Cutting an 11-site piece of the square lattice into fragments: lower bounds in the extended Hubbard model

The sites, with one orbital each, lie on a square grid:

 1   2   3
 4   5   6   7   8
         9  10  11

The 14 nearest-neighbour bonds are 1–2–3, 4–5–6–7–8, 9–10–11, 1–4, 2–5, 3–6, 6–9, 7–10 and 8–11. The Hamiltonian is H = −t Σ hᵢⱼ + U Σ nᵢ↑nᵢ↓ + V Σ (nᵢ − 1)(nⱼ − 1), where hᵢⱼ = Σσ (c†ᵢσ cⱼσ + h.c.) hops along a bond. Here t = 1, U = 8 and V = 2 on the bonds, so energies are in units of t.

We bound E₀, the lowest energy of this finite lattice model with nine electrons, using interacting pieces of at most six sites.

Bounds are rounded outwards (lower ones down, upper ones up, after a tiny safety margin that can shift even round values). Gaps and percentages come from the printed numbers.

From above, the best determinant found gives −6.027 and a Lanczos vector of spin 1/2 over 152,460 determinants gives E₀ ≤ −7.707, with a hopping energy of −10.5. For a lower bound, put xᵢ = nᵢ − 1 and qᵢ = xᵢ²/2. Since Σxᵢ = −2, the on-site terms equal 8Σqᵢ − 8, and any multiple μ(Σxᵢ + 2) can be subtracted. If H is cut into pieces, E₀ is at least the sum of their lowest eigenvalues, each taken over all electron numbers N and spins S (Anderson's bound).

Start with the bonds. Each term is shared equally among those of the 14 pieces that contain it. Here μ = −5.4, which leaves a constant of 2.8. Like pieces share a row.

piece | how many | N, S | energy ≥
−h₁₂ + 4q₁ + (8/3)q₂ + 2.7x₁ + 1.8x₂ + 2x₁x₂ | 6 | 1, 1/2 | −1.591
−h₁₄ + 4(q₁ + q₄) + 2.7(x₁ + x₄) + 2x₁x₄ | 2 | 1, 1/2 | −1.701
−h₂₅ + (8/3)(q₂ + q₅) + 1.8(x₂ + x₅) + 2x₂x₅ | 2 | 2, 0 | −1.695
−h₃₆ + 4q₃ + 2q₆ + 2.7x₃ + 1.35x₆ + 2x₃x₆ | 2 | 2, 0 | −1.830
−h₅₆ + (8/3)q₅ + 2q₆ + 1.8x₅ + 1.35x₆ + 2x₅x₆ | 2 | 2, 0 | −1.883

So E₀ ≥ 2.8 − 6×1.591 − 2×1.701 − 2×1.695 − 2×1.830 − 2×1.883 = −20.964. The pieces' ground states disagree: ⟨q₅⟩ is 0.209 in {2, 5} but 0.240 in {5, 6} (the symmetry-averaged trial state has 0.178). Moving a little of a term to the piece where it contributes the higher energy raises the sum.

The next table tunes the shares, then adds a free-electron piece that spans the whole graph (its minimum is −Σ|one-electron levels|), and then lets overlapping pieces trade terms Sᵢ·Sⱼ, xᵢxⱼ and longer hops that cancel in the sum. Each entry has its own tuned μ.

pieces | how many | sites in each | equal | tuned | free piece | trades | gap/hopping energy | seconds
bonds | 14 | 2 | −20.74 | −20.29 | −12.95 | −12.95 | 50% | 0.6
stars (a site and its neighbours) | 11 | 3–5 | −13.73 | −10.87 | −10.82 | −10.47 | 26% | 1.7
connected triples | 24 | 3 | −15.94 | −14.00 | −12.19 | −11.69 | 38% | 2.5
squares | 4 | 4 | −10.57 | −10.49 | −10.30 | −10.20 | 24% | 0.5
connected sets of four | 36 | 4 | −14.41 | −10.00 | −9.99 | −9.79 | 20% | 9.2
fused squares (joined in pairs where they share a bond) | 2 | 6 | −8.84 | −8.84 | −8.79 | −8.73 | 9.7% | 2.7

For the fused squares, the three steps remove 0%, 4% and 5% of the equal shares' gap.

Here is a whole certificate on the fused squares, with the shares from the column “trades” rounded. Here μ = −2.9, which leaves a constant of −2.2. Copies are images under the symmetry (1↔11, 2↔10, 3↔9, 4↔8, 5↔7). A piece's slack is its mean in the symmetry-averaged trial state less its bound.

piece | copies | N, S | energy ≥ | slack
−(h₁₂ + h₁₄ + h₂₃ + h₂₅ + h₄₅) − 0.1h₁₆ − 0.7(h₃₆ + h₅₆) + 8(q₁ + q₂ + q₃ + q₄ + q₅) + 4q₆ + 2.9(x₁ + x₂ + x₃ + x₄ + x₅) + 1.4x₆ + 2(x₁x₂ + x₁x₄ + x₂x₃ + x₂x₅ + x₃x₆ + x₄x₅ + x₅x₆) | 2 | 5, 1/2 | −2.653 | 0.356
0.1(h₁₆ + h₆,₁₁) − 0.3(h₃₆ + h₅₆ + h₆₇ + h₆₉) + 0.1x₆ | 1 | free | −1.237 | 0.323

So E₀ ≥ −2.2 − 2×2.653 − 1.237 = −8.743. The slacks of all copies add up to 1.035, which is this certificate's gap up to rounding, and 69% of that lies in the piece on {1, 2, 3, 4, 5, 6} and its image. The best entry in the table of all the cuts gives −8.73 ≤ E₀ ≤ −7.707.